# Selected configuration interaction with a rigorous bound on everything left out: 6 electrons in 5 orbitals of Ti(SH)Cl₄⁻

Ti(SH)Cl₄⁻, trigonal bipyramidal at the metal. Bond lengths in Å: Ti–S 2.41; Ti–Cl4 2.31. We keep 6 electrons in 5 localized RHF/def2-SVP orbitals, and freeze the other 102. Filled in the mean field: 1 = sp(S), 2 = σ(Ti–S), 3 = pz(S). Empty: 4 = σ*(S–Ti–Cl4), 5 = outer dyz(S). Outer orbitals lie beyond the valence shells. The exchange integrals (pq|pq) listed below are rounded up, to keep the repulsion positive.

H = Σ h_pq E_pq + ½ Σ (pq|rs) (E_pq E_rs − δ_qr E_ps), where E_pq = a†_p↑ a_q↑ + a†_p↓ a_q↓. It is defined by these rounded integrals, in millihartree, with h_pq = h_qp and (pq|rs) = (qp|rs) = (rs|pq). Any others are zero.
h11 = −2591, h22 = −2392, h33 = −2221, h44 = −1324, h55 = −1596, h12 = −237, h14 = −10, h24 = −306, h35 = −117
(11|11) = 567, (11|22) = 374, (11|33) = 433, (11|44) = 233, (11|55) = 478, (22|22) = 511, (22|33) = 396, (22|44) = 337, (22|55) = 452, (33|33) = 445, (33|44) = 249, (33|55) = 462, (44|44) = 463, (44|55) = 266, (55|55) = 531
(12|12) = 32, (13|13) = 71, (14|14) = 18, (15|15) = 48, (23|23) = 37, (24|24) = 71, (25|25) = 65, (34|34) = 6, (35|35) = 77, (45|45) = 16
(11|14) = −24, (11|24) = 80, (11|35) = −29, (22|12) = 47, (22|14) = 25, (22|24) = 46, (22|35) = 82, (33|12) = 23, (33|24) = 66, (33|35) = 22, (44|12) = 10, (44|14) = 31, (44|24) = −79, (44|35) = 30, (55|12) = 21, (55|14) = −5, (55|24) = 85, (55|35) = 29
(12|14) = 19, (12|24) = 11, (12|35) = 36, (13|15) = −31, (13|23) = 25, (13|25) = 44, (13|34) = 6, (13|45) = 25, (14|24) = −10, (14|35) = 26, (15|23) = 13, (15|25) = −2, (15|34) = 9, (15|45) = −7, (23|25) = 42, (23|34) = 12, (23|45) = 16, (24|35) = 10, (25|34) = 13, (25|45) = 29, (34|45) = 5

Proved bounds are rounded outwards, and the gaps between them come from the printed numbers. Means, estimates and other approximate numbers below are rounded one at a time, so a list of them can miss its exact total in the last digit, and one that shows as zero may just be small.

Let E be the lowest energy of 6 electrons with total spin 0. Diagonalizing H among a few configurations gives an upper bound, and second-order perturbation theory estimates what the others add. The aim is to turn that estimate into a lower bound, without using any matrix element between two of the others. Write n1 = E_11, T12 = E_12 + E_21 and so on.

## A cheap bound that depends only on the occupations

Let δn = n − (2, 2, 2, 0, 0), and let X_pq be δn_p for p = q and T_pq for p < q. Let W = ½ Σ (pq|rs) X_pq X_rs, summed over p ≤ q and r ≤ s. Then H − W is a one-electron operator, which is h plus the mean field's Hartree potential, less its Hartree energy and the self-interaction ½ Σ (pr|rq) E_pq:
H − W = −8638 − 211 δn1 − 188 δn2 + 9 δn3 + 27 δn4 + 819.5 δn5 − 127 T12 − 16.5 T14 + 64.5 T24 − 0.5 T35
Completing the square on each T in W leaves a screened repulsion between the δn alone. Rounded, with its diagonal lowered until an exact Cholesky factorization shows that W − W′ is a sum of squares, it is
W′ = 225.5 δn1² + 201 δn2² + 188.5 δn3² + 173.5 δn4² + 212 δn5² + 361 δn1 δn2 + 363 δn1 δn3 + 344 δn1 δn4 + 392 δn1 δn5 + 338 δn2 δn3 + 344 δn2 δn4 + 380 δn2 δn5 + 313 δn3 δn4 + 380 δn3 δn5 + 350 δn4 δn5
Squaring a_p ± a_q and its adjoint shows that ±T_pq is at most n_p + n_q, at most 4 − n_p − n_q, and so at most 2. Bound each T in H − W by the first of these if the mean field puts fewer than two electrons in p and q, by the second if it puts more, and otherwise by 2. Then H ≥ M, where
M = −8801 − 84 δn1 − 61 δn2 + 9 δn3 + 27 δn4 + 819.5 δn5 + W′

From here on, write the occupations in a row, and measure energies from that of the mean-field determinant 22200, which is −8353. M is −448 there, so it is a poor bound by itself. But it is positive for most occupations, and only ten of the 45 ways to occupy the orbitals with this spin have M ≤ 0:
22200: −448, 22110: −381, 22020: −216, 21210: −329.5, 21120: −234.5, 20220: −150, 12210: −282, 12120: −162, 11220: −143.5, 02220: −6

## Completing the square on the coupling

Let P project on some chosen occupations, with all their spin couplings, and Q on the rest. Take an energy L below the M of all the rest, and let D = Q (M − L) Q and C = Q H P. Then
H − L = (D + C)† D⁻¹ (D + C) + Q (H − M) Q + [P (H − L) P − C† D⁻¹ C].
The first two terms are nonnegative, so E ≥ L whenever the small matrix in brackets is. That matrix is second-order perturbation theory, with M in its denominators in place of the true energies. In each round below, the matrix in brackets was checked to be positive in exact arithmetic, and the upper bound, which is the lowest eigenvalue of PHP rounded up, was checked too. We stop if the two bounds differ by less than 1 millihartree plus 12% of the upper bound's size. Start with P as the occupations just listed.

## Round 1

P has ten states. The upper bound is −6.9, and the highest L that works is −21.3. The lowest eigenvector x of the matrix in brackets has its main weights of about 0.99 on 22200.
For the main occupations outside P, the table shows the length v of the part of Hx that has them, the mean energy H̄ of that part, and how much it lowers the energy of x in perturbation theory and in the bound. The table has up to ten of them, those for which its last column is largest.

| occupations | v | H̄ | M | v²/(H̄ − L) | v²/(M − L) |
| --- | --- | --- | --- | --- | --- |
| 22002 | 76.3 | 1730 | 1255 | 3.3 | 4.6 |
| 21111 | 26.4 | 1161 | 496.5 | 0.6 | 1.3 |
| 21012 | 4.3 | 2104 | 1363.5 | 0.0 | 0.0 |
| 20202 | 60.7 | 2180 | 1445 | 1.7 | 2.5 |
| 20121 | 6.4 | 1882 | 671 | 0.0 | 0.1 |
| 20022 | 7.2 | 2636 | 1533 | 0.0 | 0.0 |
| 12111 | 50.5 | 1419 | 557 | 1.8 | 4.4 |
| 11121 | 4.7 | 2062 | 690.5 | 0.0 | 0.0 |
| 02202 | 47.1 | 2304 | 1541 | 1.0 | 1.4 |
| 00222 | 5.1 | 3220 | 1787 | 0.0 | 0.0 |

Summed over everything outside P, with unrounded values, the energy of x is lowered by about 8.4 in perturbation theory and by 14.4 in the bound.
In the table, the difference is largest for 22002, 21111, 20202 and 12111, so move those into P.

## Round 2

P has 16 states. The upper bound is −14.0, and the highest L that works is −16.0. The lowest eigenvector x of the matrix in brackets has its main weights of about 0.98 on 22200.

Summed over everything outside P, with unrounded values, the energy of x is lowered by about 1.1 in perturbation theory and by 1.8 in the bound.
The two bounds are now close, so stop here.

## Result

So −8369.0 ≤ E ≤ −8367.0 is proved for this Hamiltonian. The window is 2.0 millihartree wide, against the 14 by which the upper bound lies below the mean-field determinant. Diagonalizing in floating point gives E ≈ −8368.2, which isn't part of the proof.